Testing eight moments of five fermion modes

The c are fermion operators, and n = c†c. Does any state have these means?
  (a) ⟨n₁⟩ = 0.55, ⟨n₄⟩ = 0.3, ⟨n₅⟩ = 0.2, ⟨n₁n₃⟩ = 0.05, ⟨n₂n₄⟩ = 0.05, ⟨n₄n₅⟩ = 0, ⟨c†₁c†₂c₄c₃⟩ = −0.3, ⟨c†₁c†₄c₅c₃⟩ = 0.1
  (b) ⟨n₁⟩ = 0.85, ⟨n₄⟩ = 0.95, ⟨n₅⟩ = 0.6, ⟨n₁n₃⟩ = 0.6, ⟨n₂n₄⟩ = 0.6, ⟨n₄n₅⟩ = 0, ⟨c†₁c†₂c₄c₃⟩ = 0.25, ⟨c†₁c†₄c₅c₃⟩ = 0.35
  (c) ⟨n₁⟩ = 0.94, ⟨n₄⟩ = 0.68, ⟨n₅⟩ = 0.44, ⟨n₁n₃⟩ = 0.58, ⟨n₂n₄⟩ = 0.56, ⟨n₄n₅⟩ = 0.26, ⟨c†₁c†₂c₄c₃⟩ = 0.18, ⟨c†₁c†₄c₅c₃⟩ = −0.2
  (d) ⟨n₁⟩ = 0.76, ⟨n₄⟩ = 0.68, ⟨n₅⟩ = 0.96, ⟨n₁n₃⟩ = 0.54, ⟨n₂n₄⟩ = 0.42, ⟨n₄n₅⟩ = 0.16, ⟨c†₁c†₂c₄c₃⟩ = −0.22, ⟨c†₁c†₄c₅c₃⟩ = −0.28

(a) For A = x₁·c†₂c₄ + x₂·c†₃c₁ + x₃·c†₄c₅ with real x, every state has ⟨A†A⟩ = xᵀMx ≥ 0 (the G condition). Here Mᵢⱼ is the real part of ⟨Oᵢ†Oⱼ⟩, for the operators O in A. The given means are real, so the adjoint of each operator has the same mean:
  M₁₁ = ⟨n₄⟩ − ⟨n₂n₄⟩; M₁₂ = ⟨c†₁c†₂c₄c₃⟩; M₁₃ = 0
  M₂₂ = ⟨n₁⟩ − ⟨n₁n₃⟩; M₂₃ = ⟨c†₁c†₄c₅c₃⟩
  M₃₃ = ⟨n₅⟩ − ⟨n₄n₅⟩
With the given numbers, M = [[0.25, −0.3, 0], [−0.3, 0.5, 0.1], [0, 0.1, 0.2]]. No principal 2 × 2 minor is negative. Completing squares,
  20xᵀMx = (x₂ + 2x₃)² + (−2x₁ + 3x₂)² + x₁².

No square has a negative coefficient, which proves nothing by itself. But the means are those of 3|11000⟩ + |10100⟩ + |10010⟩ + |01010⟩ − 2|00110⟩ + 2|00101⟩ (created in the order of the modes), of squared norm 20.

(b) With the given numbers, M = [[0.35, 0.25, 0], [0.25, 0.25, 0.35], [0, 0.35, 0.6]]. Completing squares,
  20xᵀMx = (1/7)(7x₁ + 5x₂)² + (1/70)(10x₂ + 49x₃)² − (223/10)x₃².

The squared forms are independent, so a negative coefficient makes xᵀMx negative for some x, and no state has these means. For example, A = c†₂c₄ − 2c†₃c₁ + c†₄c₅ demands 4⟨n₁⟩ + ⟨n₄⟩ + ⟨n₅⟩ − 4⟨n₁n₃⟩ − ⟨n₂n₄⟩ − ⟨n₄n₅⟩ − 4⟨c†₁c†₂c₄c₃⟩ − 4⟨c†₁c†₄c₅c₃⟩ ≥ 0, but 4·0.85 + 0.95 + 0.6 − 4·0.6 − 0.6 − 4·0.25 − 4·0.35 = −0.45.

(c) With the given numbers, M = [[0.12, 0.18, 0], [0.18, 0.36, −0.2], [0, −0.2, 0.18]]. Completing squares,
  50xᵀMx = (3/2)(2x₁ + 3x₂)² + (1/18)(9x₂ − 20x₃)² − (119/9)x₃².

No state has these means: A = c†₂c₄ − c†₃c₁ − c†₄c₅ demands ⟨n₁⟩ + ⟨n₄⟩ + ⟨n₅⟩ − ⟨n₁n₃⟩ − ⟨n₂n₄⟩ − ⟨n₄n₅⟩ − 2⟨c†₁c†₂c₄c₃⟩ + 2⟨c†₁c†₄c₅c₃⟩ ≥ 0, but 0.94 + 0.68 + 0.44 − 0.58 − 0.56 − 0.26 − 2·0.18 + 2·(−0.2) = −0.1.

(d) With the given numbers, M = [[0.26, −0.22, 0], [−0.22, 0.22, −0.28], [0, −0.28, 0.8]]. Completing squares,
  50xᵀMx = (1/13)(13x₁ − 11x₂)² + (2/143)(11x₂ − 91x₃)² − (834/11)x₃².

No state has these means: A = c†₂c₄ + 2c†₃c₁ + c†₄c₅ demands 4⟨n₁⟩ + ⟨n₄⟩ + ⟨n₅⟩ − 4⟨n₁n₃⟩ − ⟨n₂n₄⟩ − ⟨n₄n₅⟩ + 4⟨c†₁c†₂c₄c₃⟩ + 4⟨c†₁c†₄c₅c₃⟩ ≥ 0, but 4·0.76 + 0.68 + 0.96 − 4·0.54 − 0.42 − 0.16 + 4·(−0.22) + 4·(−0.28) = −0.06.